Gap of a frustration-free condensate with 5 modes

N bosons with annihilators a, b, c, d, e have the Hamiltonian H/N, where H = 2B₁†B₁ + 3B₂†B₂ + B₃†B₃ + 3B₄†B₄ + 2B₅†B₅ + 2B₆†B₆ + 3B₇†B₇ + 2B₈†B₈ and
B₁ = ab − ac
B₂ = ad − ae
B₃ = b² − bc
B₄ = b² − c²
B₅ = bd − cd
B₆ = bd − ce
B₇ = be − cd
B₈ = d² − e²
Bound the least nonzero level Δ as N → ∞.

All bounds are rounded outwards (lower ones down, upper ones up). The percentage width comes from the printed bounds.

H is a sum of positive terms hᵢⱼ, one for each pair of particles. On monomials in the creation operators it acts by differentiation, and is an integer matrix. It conserves n(b) + n(c) and n(d) + n(e). Two particles: H = [[2,−2], [−2,2]] on ab,ac; H = [[3,−3], [−3,3]] on ad,ae; H = [[8,−1,−6], [−2,1,0], [−6,0,6]] on b²,bc,c²; H = [[4,0,−2,−2], [0,3,−3,0], [−2,−3,5,0], [−2,0,0,2]] on bd,be,cd,ce; H = [[4,−4], [−4,4]] on d²,e²; and H = 0 on any other pair. So a pair term has norm at most 13.179.

Upper bounds. A condensate φ on which every B vanishes has zero energy. Move one boson to an eigenvector of the weighted sum of ∇B∇Bᵀ/|φ|². That state is an eigenstate of H/N up to an error of order 1/√N, so each nonzero eigenvalue x is at least Δ. A search for condensates with low x gave these examples. By amplitudes a:b:c:d:e,
1:0:0:0:0 has [[0,0,0,0,0], [0,2,−2,0,0], [0,−2,2,0,0], [0,0,0,3,−3], [0,0,0,−3,3]], x³(x − 4)(x − 6) = 0, so Δ ≤ 4.
0:1:1:0:0 has [[0,0,0,0,0], [0,13,−13,0,0], [0,−13,13,0,0], [0,0,0,5,−5], [0,0,0,−5,5]]/2, x³(x − 5)(x − 13) = 0, so Δ ≤ 5.
0:0:0:1:−1 has [[12,0,0,0,0], [0,7,3,0,0], [0,3,7,0,0], [0,0,0,8,8], [0,0,0,8,8]]/2, x(x − 2)(x − 5)(x − 6)(x − 8) = 0, so Δ ≤ 2.
6:1:1:0:0 has [[0,0,0,0,0], [0,85,−85,0,0], [0,−85,85,0,0], [0,0,0,113,−113], [0,0,0,−113,113]]/38, x³(19x − 85)(19x − 113) = 0, so Δ ≤ 85/19.
6:0:0:1:1 has [[0,0,0,0,0], [0,79,−79,0,0], [0,−79,79,0,0], [0,0,0,116,−116], [0,0,0,−116,116]]/38, x³(19x − 79)(19x − 116) = 0, so Δ ≤ 79/19.
6:1:1:1:1 has [[0,0,0,0,0], [0,92,−92,−1,1], [0,−92,92,1,−1], [0,−1,1,121,−121], [0,1,−1,−121,121]]/40, x³(400x² − 4260x + 11131) = 0, so Δ ≤ (213 − 13√5)/40 ≤ 4.599.

Lower bounds. H² sums products of pair terms that coincide (≥ 0), share one particle (T) or are disjoint (R ≥ 0). If T + tR ≥ κH for n particles and some fixed t, averaging over the n-subsets of N particles gives T + tR(n − 3)/(N − 3) ≥ κH(N − 2)/(n − 2). For large N the left side is at most H², so Δ ≥ κ/(n − 2). For n = 3, κ is the least generalized eigenvalue away from the zero mode. On the worst classes of connected states on which H acts, leaving out repeated spectra:
a²b,a²c: H = [[4,−4], [−4,4]], T = [[16,−16], [−16,16]], κ = 4
a²d,a²e: H = [[6,−6], [−6,6]], T = [[36,−36], [−36,36]], κ = 6
ab²,abc,ac²: H = [[12,−3,−6], [−6,5,−4], [−6,−2,10]], T = [[80,−22,−36], [−44,32,−20], [−36,−10,56]], 21κ² − 260κ + 796 = 0, κ = (130 − 2√46)/21
abd,abe,acd,ace: H = [[9,−3,−4,−2], [−3,8,−3,−2], [−4,−3,10,−3], [−2,−2,−3,7]], T = [[60,−23,−35,−2], [−23,42,−12,−7], [−35,−12,70,−23], [−2,−7,−23,32]], 349κ³ − 6040κ² + 33576κ − 59960 = 0, κ = 3.980
ad²,ade,ae²: H = [[10,−3,−4], [−6,6,−6], [−4,−3,10]], T = [[66,−18,−30], [−36,36,−36], [−30,−18,66]], (κ − 6)(7κ − 48) = 0, κ = 6
b³,b²c,bc²,c³: H = [[24,−2,−6,0], [−6,10,−2,−18], [−18,−2,8,0], [0,−6,0,18]], T = [[390,−38,−104,36], [−114,116,6,−252], [−312,6,98,0], [36,−84,0,216]], 7κ³ − 228κ² + 2161κ − 5184 = 0, κ = 3.642
b²d,b²e,bcd,bce,c²d,c²e: H = [[16,0,−3,−2,−6,0], [0,14,−3,−1,0,−6], [−6,−6,10,0,−4,−4], [−4,−2,0,6,−6,0], [−6,0,−2,−3,16,0], [0,−6,−2,0,0,10]], T = [[168,10,−39,−14,−84,12], [10,114,−36,−11,18,−48], [−78,−72,87,20,−44,−20], [−28,−22,20,35,−60,0], [−84,18,−22,−30,170,0], [12,−48,−10,0,0,56]], κ = 2.851
bd²,bde,be²,cd²,cde,ce²: H = [[12,0,−4,−4,−2,0], [0,7,0,−6,−2,−4], [−4,0,10,0,−3,0], [−4,−3,0,14,0,−4], [−4,−2,−6,0,7,0], [0,−2,0,−4,0,8]], T = [[104,10,−44,−68,−14,16], [20,37,0,−62,−10,−12], [−44,0,66,16,−19,0], [−68,−31,16,138,10,−44], [−28,−10,−38,20,33,0], [16,−6,0,−44,0,40]], 25κ⁵ − 700κ⁴ + 7015κ³ − 30561κ² + 51955κ − 13226 = 0, κ = 0.3058
So Δ ≥ 0.305.
For n = 4, t = 1, κ is the least generalized eigenvalue away from the zero mode. On the worst classes of connected states on which H acts:
a³b,a³c: H = [[6,−6], [−6,6]], T + R = [[48,−48], [−48,48]], κ = 8
a²bd,a²be,a²cd,a²ce: H = [[14,−6,−6,−2], [−6,13,−3,−4], [−6,−3,15,−6], [−2,−4,−6,12]], T + R = [[196,−106,−110,20], [−106,160,0,−54], [−110,0,216,−106], [20,−54,−106,140]], 345κ³ − 12954κ² + 155714κ − 602696 = 0, κ = 8.861
b⁴,b³c,b²c²,bc³,c⁴: H = [[48,−3,−6,0,0], [−12,27,−4,−18,0], [−36,−6,18,−3,−36], [0,−18,−2,21,0], [0,0,−6,0,36]], T + R = [[1944,−162,−300,72,216], [−648,798,−48,−600,144], [−1800,−72,600,−18,−1440], [288,−600,−12,546,0], [216,36,−240,0,1080]], κ = 9.105
the 8 states connected to b³d: κ = 7.668
the 9 states connected to b²d²: κ = 5.628
the 8 states connected to bd³: κ = 1.953
So Δ ≥ 0.976.

Lower bounds on Δ as n grows. Knabe's version uses only the n-particle gap ε and the pair term's norm, and the other columns are κ/(n − 2):
n | largest matrix | gap ε of H ≥ | Knabe (ε − 13.179)/(n − 2) | t = 0 | t = 1 | t = 100 | seconds
3 | 6 | 3.363 | none | 0.305 | 0.305 | 0.305 | 0.07
4 | 9 | 5.418 | none | 0.837 | 0.976 | 1.925 | 0.1
5 | 12 | 7.441 | none | 1.10 | 1.27 | 1.965 | 0.1
7 | 20 | 11.46 | none | 1.37 | 1.53 | 1.983 | 0.3
10 | 36 | 17.47 | 0.536 | 1.57 | 1.70 | 1.9909 | 0.6
15 | 72 | 27.48 | 1.10 | 1.71 | 1.81 | 1.9947 | 2

So 1.9947 ≤ Δ ≤ 2, a width of 0.27% of the upper bound. A worst state (uncertified) at n = 15, t = 100 has mean composition ≈0:3:3:47:47%, against 0:0:0:50:50% for the best condensate above.